Band bottom of a tetragonal array of quantum dots with space group P4̄

A particle in the infinite continuum has H = −∇²/(4π²) + V. The cell is spanned by perpendicular vectors of lengths 1, 1 and 1.25. With centres in fractional coordinates, V = −0.8 in cubes of side 0.46 (parallel to the axes) centred at (0.2, 3/4, 0.8), (1/4, 0.2, 0.2), (3/4, 0.8, 0.2) and (0.8, 1/4, 0.8); and V = 0 elsewhere. Bound its least energy E₀.

Bounds are rounded outwards (lower ones down, upper ones up), and each term in a sum's upper bound is rounded up. Percentage widths come from the printed numbers.

The cubes fill f = 4×0.46³/1.25 ≈ 0.3114752 of the cell. So ⟨V⟩ ≈ −0.2491802, its variance is σ² ≈ 0.13725, and −0.8 ≤ E₀ ≤ −0.2491. Wave vectors are listed in the reciprocal basis, so exp(2πi G·r) is periodic for integers G = (h, j, l), and |G|² = h² + j² + 0.64l². The ground state is periodic, and every wave but the constant has kinetic energy t = |G|² ≥ 0.64. Temple's bound is ⟨V⟩ − σ²/(0.64 − 0.8 − ⟨V⟩) ≥ −1.79, no better than min V. Capping all those t at 0.64 lowers H to 0.64 + V minus 0.64 times the projector on the constant. So E is a lower bound if 0.64 + V − E is positive, with harmonic mean at least 0.64. At E = −0.4873 that mean is 1/(0.3114752/0.3273 + 0.6885248/1.1273) ≈ 0.64003.

The Fourier coefficients are V(G) = V f F S, where F is the product of sin x/x at x = π × side × each Cartesian component of G, and S is the mean of exp(−2πi G·r) over the centres. Let w sum |V(G)|² over a set of equivalent G, so that by Parseval the w total σ². Among the first shells, it vanishes for (1, 1, 0). Off the constant, H ≥ t − 0.8, so by the Schur complement any E below −0.16 with Σ w/(t − 0.8 − E) ≤ ⟨V⟩ − E is a lower bound. Try E = −0.3424, with F and w calculated from unrounded values:

G | count | t | F | S | w | w/(t − 0.4576) ≤
(0, 0, 1) | 2 | 0.64 | 0.792 | 0.309 | 0.007432 | 0.04075
(1, 0, 0) | 4 | 1 | 0.687 | 0.155 | 0.002794 | 0.00516
(1, 0, 1) | 8 | 1.64 | 0.543 | 0.048 + 0.147i | 0.00350 | 0.00297
(0, 0, 2) | 2 | 2.56 | 0.319 | −0.809 | 0.008269 | 0.00394
(1, 1, 1) | 8 | 2.64 | 0.373 | 0.905i | 0.05658 | 0.02593
(1, 0, 2) | 8 | 3.56 | 0.219 | −0.125 + 0.091i | 0.000569 | 0.00019
(2, 0, 0) | 4 | 4 | 0.086 | −0.905 | 0.00150 | 0.00043

The remaining 0.0566, or 41% of σ², has t ≥ 4.56 and adds at most 0.01380. The total, 0.09317, is under ⟨V⟩ − E ≥ 0.09321, so E₀ ≥ −0.3424, which beats −0.4873.

Now keep all waves below t = Λ, and write [g] for a function's matrix in them. Schur's bound subtracts ([V²] − [V]²)/(Λ − 0.8 − E) from [V]. Capping the kinetic energy at Λ replaces [V] by [1/(Λ + V − E)]⁻¹ − Λ + E, since a positive g is at least [1/g]⁻¹. Either way, E is a lower bound if t plus that matrix has no eigenvalue below E.

waves | Λ | Ritz (upper) | Schur | capped | width/(⟨V⟩ − E₀) | time
1 | 0.640 | −0.24 | −0.58 | −0.49 | 527% | 5 ms
19 | 2.56 | −0.264 | −0.329 | −0.321 | 120% | 8 ms
41 | 4.56 | −0.292 | −0.309 | −0.308 | 34% | 14 ms
139 | 9.64 | −0.2945 | −0.3006 | −0.3004 | 12% | 88 ms
399 | 18.2 | −0.2963 | −0.2983 | −0.2983 | 4.2% | 0.98 s
1011 | 33.4 | −0.29665 | −0.29746 | −0.29745 | 1.7% | 16 s

So −0.29745 ≤ E₀ ≤ −0.29665. The table's percentages take ⟨V⟩ − E₀ as 0.0474698. From 139 waves on, the width falls about as Λ^−1.6. The Ritz state has kinetic energy 0.049, and 43% of its weight in the cubes, which fill 31%.

Second-order perturbation theory has Σw/t ≈ 0.01161 + 0.00279 + 0.00213 + 0.00323 + 0.02143 + 0.00016 + 0.00038, plus at most 0.01242. Its energy, in [−0.3034, −0.2909], isn't placed on either side of E₀ by these bounds.

At other strengths:

V scaled by | ⟨V⟩ | capped, one wave | E₀ from 399 waves
−1 | 0.2492 | 0.1208 | [0.2069, 0.2084]
0.25 | −0.0623 | −0.0772 | [−0.06525, −0.06513]
1 | −0.2492 | −0.4873 | [−0.2983, −0.2963]
4 | −0.9967 | −2.7888 | [−1.755, −1.727]